A strict-correlation bound on the ground state of three electrons hopping on 6 sites of a square lattice

A finite lattice model has three spin-polarized electrons, at most one per site. The sites are A (2,0), B (0,1), C (1,1), D (2,1), E (1,2), F (2,2):

      A
  B C D
    E F

The softened Coulomb pair energy 200/√(r² + 2) is rounded to w = 115, 100, 82, 76 at squared distances r² = 1, 2, 4, 5. An attraction −w to F (−160 on the site itself) gives the rounded site energies v = A −82, B −76, C −100, D −115, E −115, F −160. With n_i counting the particles on site i, the Hamiltonian is Ĥ = T + Σ v_i n_i + W, where W is the total repulsion and T hops with amplitude −t = −10 along the bonds AD, BC, CD, CE, DF, EF. E₀ is its lowest eigenvalue.

Bounds are rounded outwards (lower ones down, upper ones up). Gaps come from the printed numbers.

The pair energies are
   B   C   D   E   F
A 76 100 115  76  82
B    115  82 100  76
C        115 115 100
D            100 115
E                115

Upper bounds. Without hopping, a best configuration (list of occupied sites) is ABF, with repulsion 76 + 82 + 76 = 234 and site energy −318, so E₀ ≤ −84. A trial vector from diagonalizing 20 states gives E₀ ≤ −99.10, with ⟨n⟩ = A 0.69, B 0.70, C 0.16, D 0.31, E 0.16, F 0.97 (rounding makes them total 2.99). Gaps are relative to the 15.10 that hopping gains.

Lower bounds. For any potential u, Ĥ = (T + Σ (v_i + u_i) n_i) + (W − Σ u_i n_i). The first part describes free fermions, and is at least the sum of its lowest filled levels, which are rounded down here. The second is classical, and is at least its minimum over the 20 configurations.
1. Take u = 0. The filled levels sum to −164.39 − 121.64 − 116.26 = −402.29. The classical minimum is 234, at ABF. So E₀ ≥ −168.29 (gap 458%).
2. Take u = −v, which leaves bare hopping. The filled levels sum to −22.47 − 8.02 − 5.55 = −36.04. The classical minimum is 234 − 318 = −84, at ABF (tied with AEF). So E₀ ≥ −120.04 (gap 139%).
3. Take the mean field of the trial occupations, Σ_{j≠i} w_ij ⟨n_j⟩, rounded and shifted: u = (17, 6, 121, 103, 103, 0). The filled levels sum to −161.36 − 71.14 − 66.82 = −299.32. The classical minimum is 330 − 327 = 3, at CDE. So E₀ ≥ −296.32 (gap 1306%).
4. Maximize over u, which is Kohn–Sham theory with the strictly correlated functional, and round: u = (7, 0, 48, 46, 39, 30). The filled levels sum to −133.48 − 84.19 − 80.51 = −298.18. The classical minimum is 234 − 37 = 197, at ABF (tied with ACE, ACF, AEF, BDE, BDF and CDE). So E₀ ≥ −101.18 (gap 14%).

Before u is rounded, mixtures of the free ground states and of the classical minima share one density, A 0.63, B 0.50, C 0.21, D 0.37, E 0.32, F 0.97 (uncertified). The determinant of the filled levels is itself a trial state, with energy at most −97.4. The gap of 2.08 has two sources: the trial vector lies 0.88 above step 4's sum of levels and 1.20 above its classical minimum. Eight of the vector's likeliest configurations are
configuration | repulsion W | Σu | W − Σu above its minimum | probability
ABF | 76 + 82 + 76 = 234 | 37 | 0 | 0.436
BDF | 82 + 76 + 115 = 273 | 76 | 0 | 0.234
AEF | 76 + 82 + 115 = 273 | 76 | 0 | 0.118
ACF | 100 + 82 + 100 = 282 | 85 | 0 | 0.115
CDF | 115 + 100 + 115 = 330 | 124 | 9 | 0.034
DEF | 100 + 115 + 115 = 330 | 115 | 18 | 0.021
ABE | 76 + 76 + 100 = 252 | 46 | 9 | 0.011
BCF | 115 + 76 + 100 = 291 | 78 | 16 | 0.0081

Changing the hopping, with u optimized anew and each gap relative to that hopping's gain:
t | E₀ ≥, with u = 0 | E₀ ≥, best u | E₀ ≤ | gap
2 | −156.7 | −85.055 | −84.930 | 13%
8 | −164.5 | −96.16 | −94.59 | 15%
10 | −168.3 | −101.18 | −99.10 | 14%
20 | −192.3 | −130.11 | −126.41 | 8.7%
80 | −388.1 | −335.45 | −329.65 | 2.4%
200 | −814.8 | −764.88 | −758.47 | 0.95%